Bottom of the lowest band, from local energies, in a hexagonal lattice with plane group p31m

A particle in the infinite continuum has H = −∇² + V, where

V = 0.4 C₁ − 0.1 C₂
C₁ = cos x + cos y + cos(x − y)
C₂ = sin(3x − 2y) + sin(3x − y) − sin(2x − 3y) − sin(2x + y) − sin(x − 3y) − sin(x + 2y)

The coordinates are the phases bᵢ·r of the cell's reciprocal basis, so ∇² = ∂x² + ∂x∂y + ∂y², with energies in units of ħ²b₁²/2m. Reciprocal vectors G = (h, j) have integer entries, and |G|² = h² + hj + j². Bound the least energy E₀, which is measured from V's mean.

Bounds are rounded outwards (lower ones down, upper ones up). Percentages come from the printed numbers.

Term by term V ≥ −(0.4×3 + 0.1×6) = −1.8, and subdividing the cell proves V ≥ v = −0.601. To improve on E₀ ≥ −0.601, write H = (∇ + ∇S)†·(∇ + ∇S) + ε, with S real and periodic. Here ε = V + ∇²S − |∇S|² is the local energy of exp(−S). The first term is nonnegative and annihilates exp(−S), so min ε ≤ E₀ ≤ max ε (Barta).

Build S from C₁ and C₂. Each symmetrized wave C below has −∇²C = tC, so its coefficient in ∇Cᵢ·∇Cⱼ is that in CᵢCⱼ times (tᵢ + tⱼ − t)/2.

wave | t | size at most
C₁ | 1 | 3
C₂ | 7 | 6
C₃ = cos(2x − y) + cos(x − 2y) + cos(x + y) | 3 | 3
C₄ = sin(2x − y) − sin(x − 2y) − sin(x + y) | 3 | 3
C₅ = cos 2x + cos 2y + cos(2x − 2y) | 4 | 3
C₆ = cos(3x − 2y) + cos(3x − y) + cos(2x − 3y) + cos(2x + y) + cos(x − 3y) + cos(x + 2y) | 7 | 6
C₇ = cos(4x − 2y) + cos(2x − 4y) + cos(2x + 2y) | 12 | 3
C₈ = sin(4x − 2y) − sin(2x − 4y) − sin(2x + 2y) | 12 | 3
C₉ = sin(4x − 3y) + sin(4x − y) − sin(3x − 4y) − sin(3x + y) − sin(x − 4y) − sin(x + 3y) | 13 | 6
C₁₀ = cos 4x + cos 4y + cos(4x − 4y) | 16 | 3
C₁₁ = cos(5x − 4y) + cos(5x − y) + cos(4x − 5y) + cos(4x + y) + cos(x − 5y) + cos(x + 4y) | 21 | 6
C₁₂ = cos 5x + cos 5y + cos(5x − 5y) | 25 | 3
C₁₃ = cos(6x − 3y) + cos(3x − 6y) + cos(3x + 3y) | 27 | 3
C₁₄ = cos(6x − 4y) + cos(6x − 2y) + cos(4x − 6y) + cos(4x + 2y) + cos(2x − 6y) + cos(2x + 4y) | 28 | 6

C₁² = 3/2 + C₁ + C₃ + (1/2) C₅, so |∇C₁|² = 3/2 + (1/2) C₁ − (1/2) C₃ − (1/2) C₅
C₁C₂ = C₄ + (1/2) C₂ + C₈ + (1/2) C₉, so ∇C₁·∇C₂ = (5/2) C₄ + (1/4) C₂ − 2 C₈ − (5/4) C₉
C₂² = 3 + C₁ − C₃ − C₆ − C₇ + C₁₀ + C₁₁ + C₁₂ − C₁₃ − (1/2) C₁₄, so |∇C₂|² = 21 + (13/2) C₁ − (11/2) C₃ − (7/2) C₆ − C₇ − C₁₀ − (7/2) C₁₁ − (11/2) C₁₂ + (13/2) C₁₃ + (7/2) C₁₄

For S = s₁C₁ + s₂C₂, ε has mean −1.5 s₁² − 21 s₂², and its terms include C₁ times 0.4 − s₁ − 0.5 s₁² − 6.5 s₂² and C₂ times −0.1 − 7 s₂ − 0.5 s₁s₂.

The coefficients 0.4 and −1/70 would make ∇²S cancel V. Tuned for a term-by-term estimate, S = 0.34 C₁ − 0.014 C₂ gives
ε = −0.177516 + 0.000926 C₁ + 0.00038 C₂ + 0.058878 C₃ + 0.0238 C₄ + 0.0578 C₅ + 0.000686 C₆ + 0.000196 C₇ − 0.01904 C₈ − 0.0119 C₉ + 0.000196 C₁₀ + 0.000686 C₁₁ + 0.001078 C₁₂ − 0.001274 C₁₃ − 0.000686 C₁₄.
The waves add up to at most 0.5756 in size, so E₀ ≥ −0.754, which is no better than v.

Tuned for the true minimum, S = 0.25 C₁ − 0.013 C₂ gives
ε = −0.097299 + 0.1176515 C₁ − 0.007375 C₂ + 0.0321795 C₃ + 0.01625 C₄ + 0.03125 C₅ + 0.0005915 C₆ + 0.000169 C₇ − 0.013 C₈ − 0.008125 C₉ + 0.000169 C₁₀ + 0.0005915 C₁₁ + 0.0009295 C₁₂ − 0.0010985 C₁₃ − 0.0005915 C₁₄.
At (π, π/2), ε ≈ −0.215, and subdivision proves −0.230 ≤ ε ≤ 0.46 everywhere.

Since min ε is concave in S, it can be maximized numerically, and then proved by subdivision. The listed waves join S in order of their terms' sizes in the last ε above. The shortfall is measured from the upper end of −0.16292 ≤ E₀ ≤ −0.16291, which Ritz's method and a Schur complement give in 468 fully symmetric functions (the ground state is positive, so it has that symmetry).

waves in S | rounded coefficients of C₁, C₂ | E₀ ≥ | relative shortfall | time
C₁ and C₂ | 0.25, −0.013 | −0.2280 | 40% | 25 ms
+ C₃, C₅ | 0.30, −0.013 | −0.2041 | 25% | 31 ms
+ C₄, C₈, C₉ | 0.31, −0.013 | −0.1704 | 4.6% | 0.2 s
+ C₆, C₇, C₁₀, C₁₁, C₁₂, C₁₃, C₁₄ | 0.31, −0.013 | −0.1691 | 3.8% | 0.5 s
+ 14 more from the previous row's ε | 0.32, −0.013 | −0.1653 | 1.5% | 2.4 s

Add one wave to C₁ and C₂ and optimize again, for six of the twelve others. C₃ with a rounded coefficient of −0.0032 gives E₀ ≥ −0.2252 (removing 4.3% of the shortfall), C₄ with 0.0062 gives −0.2092 (29%), C₅ with 0.0038 gives −0.2179 (16%), C₆ with 0.00033 gives −0.2258 (3.4%) and C₈ with −0.0010 gives −0.2223 (8.8%). C₉ removes little or nothing.

Second-order perturbation theory gives −0.4²×(3/2)/1 − 0.1²×3/7 ≈ −0.2443, which is provably too low, by about 50% of |E₀|.